Five pairs in 10 uncorrelated levels, with repulsive pairing

A grain has 10 twofold levels at ε₁, …, ε₁₀ = 0, 0.6, 1.4, 2.8, 6.6, 7.1, 7.7, 8.2, 8.3, 9. With b_i† creating a pair in level i and n_i = b_i†b_i = 0 or 1, H = Σ 2ε_i n_i − Σ G_ij b_i†b_j, where G_ij = −3 for all i and j. Bound the lowest energy E of 10 electrons that are all paired (252 states).

After allowing for any numerical error, bounds are rounded outwards (lower ones down, upper ones up). Gaps come from the printed numbers.

The best single filling of five levels gives E ≤ 22.8 + 15 = 37.8. Second-order perturbation theory lowers that by 3²/1 + 3²/2.2 + 3²/3.2 + 3²/3.4 + … (25 terms) ≈ 34.025, to 3.775, which the bounds below show to be under E. ⟨H⟩ is linear in the positive matrix P_ij = ⟨b_i†b_j⟩ of trace 5, and a single pair's energies are ≥ 0.38, 1.84, 3.96, 7.35, …, so E ≥ 5·0.38 = 1.90. Yang's cap of 5·6/10 = 3 on P's eigenvalues gives E ≥ 3·0.38 + 2·1.84 ≥ 4.82.

Projected BCS gives E ≤ 31.197 and diagonalization gives E ≤ 30.364, a gain of 7.436 on the single filling, and gaps are shares of that. Minimizing ⟨H⟩ under more and more conditions that every state obeys (⪰ 0 marks a Gram matrix) gives lower bounds:
(1) P ⪰ 0, ⟨n_i⟩ ≤ 1 and Σ⟨n_i⟩ = 5 (55 moments, 30 ms): E ≥ 22.799, gap 102%. This optimum has |P(4,5)| = 0.28, above √((1 − ⟨n₄⟩)(1 − ⟨n₅⟩)) = √((1 − 1.00)(1 − 1.00)), which (2) forbids.
(2) Holes, ⟨b_i b_j†⟩ ⪰ 0 (55 moments, 30 ms): E ≥ 30.197, gap 2.2%.
(3) Positive density matrices for all 45 sets of two levels (100 moments, 0.2 s): E ≥ 30.197, no gain to these digits.
(4) ⟨n_i n_j⟩ ⪰ 0 and Σ_j ⟨n_i n_j⟩ = 5⟨n_i⟩ (100 moments, 0.2 s): E ≥ 30.201, gap 2.2%. This optimum violates (5), with the eigenvalue −0.037 at k = 6.
(5) The 20 matrices ⟨m b_i†b_j + (1 − m) b_j b_i†⟩ ⪰ 0, with m = n_k or 1 − n_k and i, j ≠ k (100 moments, 0.2 s): E ≥ 30.217, gap 2.0%.
(6) Both halves of (5) separately, with Σ_(k≠i,j) ⟨n_k b_i†b_j⟩ = 4 P_ij for i ≠ j (460 moments, 0.4 s): E ≥ 30.302, gap 0.83%.
At (5), dropping (2) gives 29.383, (3) gives 30.197 and (4) gives 30.204.

Some of the moments at some of these optima (uncertified), beside the trial states':
optimum | (1) | (2) | (4) | (6) | projected BCS | diagonalization
⟨n₁⟩ | 1.00 | 0.96 | 0.96 | 0.97 | 0.97 | 0.97
⟨n₂⟩ | 1.00 | 0.96 | 0.96 | 0.96 | 0.97 | 0.96
⟨n₃⟩ | 1.00 | 0.95 | 0.95 | 0.96 | 0.97 | 0.96
⟨n₄⟩ | 1.00 | 0.94 | 0.94 | 0.94 | 0.96 | 0.94
⟨n₅⟩ | 1.00 | 0.82 | 0.82 | 0.82 | 0.91 | 0.80
⟨n₆⟩ | 0.00 | 0.15 | 0.15 | 0.15 | 0.05 | 0.17
⟨n₇⟩ | 0.00 | 0.07 | 0.07 | 0.07 | 0.05 | 0.06
⟨n₈⟩ | 0.00 | 0.05 | 0.05 | 0.05 | 0.04 | 0.05
⟨n₉⟩ | 0.00 | 0.05 | 0.05 | 0.05 | 0.04 | 0.05
⟨n₁₀⟩ | 0.00 | 0.04 | 0.04 | 0.04 | 0.03 | 0.04
P(5,1) | −0.25 | 0.06 | 0.06 | 0.05 | 0.05 | 0.05
P(5,4) | −0.28 | 0.08 | 0.08 | 0.08 | 0.06 | 0.06
P(5,6) | 0.00 | −0.33 | −0.33 | −0.33 | −0.14 | −0.34
P(5,7) | 0.00 | −0.16 | −0.18 | −0.17 | −0.13 | −0.14
P(5,10) | 0.00 | −0.09 | −0.07 | −0.07 | −0.12 | −0.08
P's top eigenvalue | 1.29 | 1.44 | 1.44 | 1.41 | 1.30 | 1.37

So E is 30.302 to 30.364, with the lower bound from step (6), whose own certificate isn't printed. Other sectors are bounded by separate runs of step (6) and of the trial states. With levels 5 and 6 blocked by single electrons (energy 6.6 + 7.1) and four pairs in the rest, the total is 30.528 to 30.561. Breaking that pair changes the energy by 0.164 to 0.259, against 0.5 without interaction. With levels 4 and 6 blocked by single electrons (energy 2.8 + 7.1) and four pairs in the rest, the total is 33.615 to 33.657. Breaking that pair changes the energy by 3.251 to 3.355, against 4.3 without interaction.